One qubit and three modes with transverse and quadrature coupling

With Pauli matrices X, Y, Z and untruncated oscillators a, b and c, in units of a's quantum,
H = 1.5Z + a†a + b†b + 1.5c†c + 0.4X(a + a†) + 0.5X(b + b†) + [iYc† + h.c.].
Bound the ground energy E from below, by sums of squares and by constraints on the ground state's moments.

Bounds are rounded outwards (lower ones down, upper ones up). Gaps and percentages come from the printed numbers, unless stated otherwise.

H is real and commutes with Z(−1)^(a†a + b†b + c†c). A Ritz state with up to 8 quanta gives E ≤ −1.84548234, which is S ≈ 0.345 below the uncoupled level at −1.500. Dropping the squares A†A with A = 0.4X + a, A†A with A = 0.5X + b and 1.5A†A with A = (2/3)iY + c leaves −323/300 + 1.5Z, so E ≥ −2.5767, a gap of 2.1 S.

Any other squares A†A may be dropped too, if what remains acts on the qubit alone. Letting A combine a, a†, b, b†, c, c† and qubit operators of the same symmetry gives −1.8965, closing 93% of that gap. Further terms in A, the best pair first, with the runners-up in brackets:
Zc and Zc†: −1.8553, 99% closed (in their place, the pair with Zb would reach about −1.8759 and that with Za −1.8822).
Zb and Zb†: −1.8506, 99% closed (in their place, the pair with Za would reach about −1.8521).
Za and Za†: −1.8481, 99.6% closed.

Pruned and rounded, such a certificate is H = R + Σ Qᵢⱼvᵢ†vⱼ, with Q positive semidefinite and given by its lower triangle:
v = (X, iY, a, a†, b, b†, c, Zc, Zc†),
Q = [1.035; −0.75, 0.618; 0.247, −0.126, 0.971; 0.153, −0.126, 0, 0.029; 0.308, −0.157, −0.035, 0, 0.955; 0.192, −0.157, 0, 0.035, 0, 0.045; 0, 0, 0, 0, 0, 0, 0.001; 0.684, −0.283, 0.052, 0.086, 0.066, 0.107, 0, 1.352; −0.316, 0.283, −0.086, −0.052, −0.107, −0.066, 0, 0, 0.147].
Expanding reproduces H's terms with oscillators, for example:
Xa: 0.247 + 0.153 = 0.4
Xb: 0.308 + 0.192 = 0.5
iYc: −0.684 − 0.316 = −1
a†a: 0.971 + 0.029 = 1
b†b: 0.955 + 0.045 = 1
c†c: 0.001 + 1.352 + 0.147 = 1.5
iYa: 0.126 − 0.126 = 0
iYb: 0.157 − 0.157 = 0
Xc: −0.283 + 0.283 = 0
b†a: −0.035 + 0.035 = 0
What remains is R = −1.874, so E ≥ −1.874. This short version closes 96% of the first gap.

Allowing every A that is linear in the oscillators is the same as minimizing ⟨H⟩ over moments of degree 2 with all ⟨A†A⟩ ≥ 0, and gives −1.8481. An eigenstate also has ⟨[H, O]⟩ = 0, which that optimum violates. Of the most violated cases, these four gain most, with shares from unrounded bounds:
[H, iYc] = 1 + 3Xc − 1.5iYc − 0.8(Zac + Za†c) − Zbc − Zb†c has the mean −0.018. Imposed alone, it closes 3.5% of what is left.
[H, Xc] = Z − 1.5Xc + 3iYc − 2(Zc² − Zc†c) has the mean −0.015. Imposed alone, it closes 1.0% of what is left.
[H, iYb] = −0.5Z + 3Xb − iYb − 0.8(Zab + Za†b) − Zb² − Zb†b has the mean 0.0025. Imposed alone, it closes under 1% of what is left.
[H, iYa] = −0.4Z + 3Xa − iYa − 0.8(Za² + Za†a) − Zab − Zb†a has the mean 0.0020. Imposed alone, it closes under 1% of what is left.
A ground state has ⟨O†[H, O]⟩ ≥ 0 as well, since O cannot lower its energy. The cases that limit the fourth moments are
O = a²: ⟨0.8Xa†²a + 2a†²a²⟩ ≤ 0.
O = ab: ⟨0.5Xa†b†a + 0.4Xa†b†b + 2a†b†ab⟩ ≤ 0.
O = ac: ⟨iYa†c†a + 0.4Xa†c†c + 2.5a†c†ac⟩ ≤ 0.
O = b²: ⟨Xb†²b + 2b†²b²⟩ ≤ 0.
O = bc: ⟨iYb†c†b + 0.5Xb†c†c + 2.5b†c†bc⟩ ≤ 0.
O = c²: ⟨2iYc†²c + 3c†²c²⟩ ≤ 0.

In the table O runs over the products whose commutator fits the degree, and ⟨Oᵢ†[H, Oⱼ]⟩ is a positive matrix.
constraints | moments | lower bound | gap/S | time
degree 2: squares | 31 | −1.8481 | 0.0076 | 10 ms
and [H, O] | 31 | −1.8468 | 0.0038 | 20 ms
and O†[H, O] | 31 | −1.8468 | 0.0038 | 30 ms
degree 4: squares alone | 219 | −1.8481 | 0.0076 | 0.1 s
and O†[H, O] for O = a², ab, ac, b², bc, c² | 219 | −1.845501 | 5.4e-5 | 0.1 s
and [H, O] | 219 | −1.8454922 | 2.9e-5 | 0.1 s
and O†[H, O] | 219 | −1.84548275* | 1.2e-6 | 0.2 s
*Proved, but the solver was too inaccurate to tell whether these constraints give more.
Squares of degree 4 alone gain nothing, as their quartic terms cannot cancel. The solver's residuals are bounded with the ground state's ‖aᵏψ‖ ≤ 0.4ᵏ, ‖bᵏψ‖ ≤ 0.5ᵏ and ‖cᵏψ‖ ≤ (2/3)ᵏ, which follow from taking those powers for O. Maximizing ⟨H⟩ under the last row's constraints gives E ≤ −1.845444 with no trial state.

With ⟨H⟩ held below the Ritz bound, the sixth row encloses these moments of the equal mixture of ground states:
moment | first row's optimum (uncertified) | proved
⟨Z⟩ | −0.841 | [−0.8445, −0.8444]
⟨Xa⟩ | −0.105 | [−0.1038, −0.1037]
⟨Xb⟩ | −0.132 | [−0.1298, −0.1297]
⟨iYc⟩ | 0.268 | [0.2614, 0.2615]
⟨a²⟩ | 0.042 | [0.0415, 0.0416]
⟨a†a⟩ | 0.015 | [0.0139, 0.0140]
⟨b†b⟩ | 0.023 | [0.0217, 0.0218]
⟨c†c⟩ | 0.086 | [0.0807, 0.0808]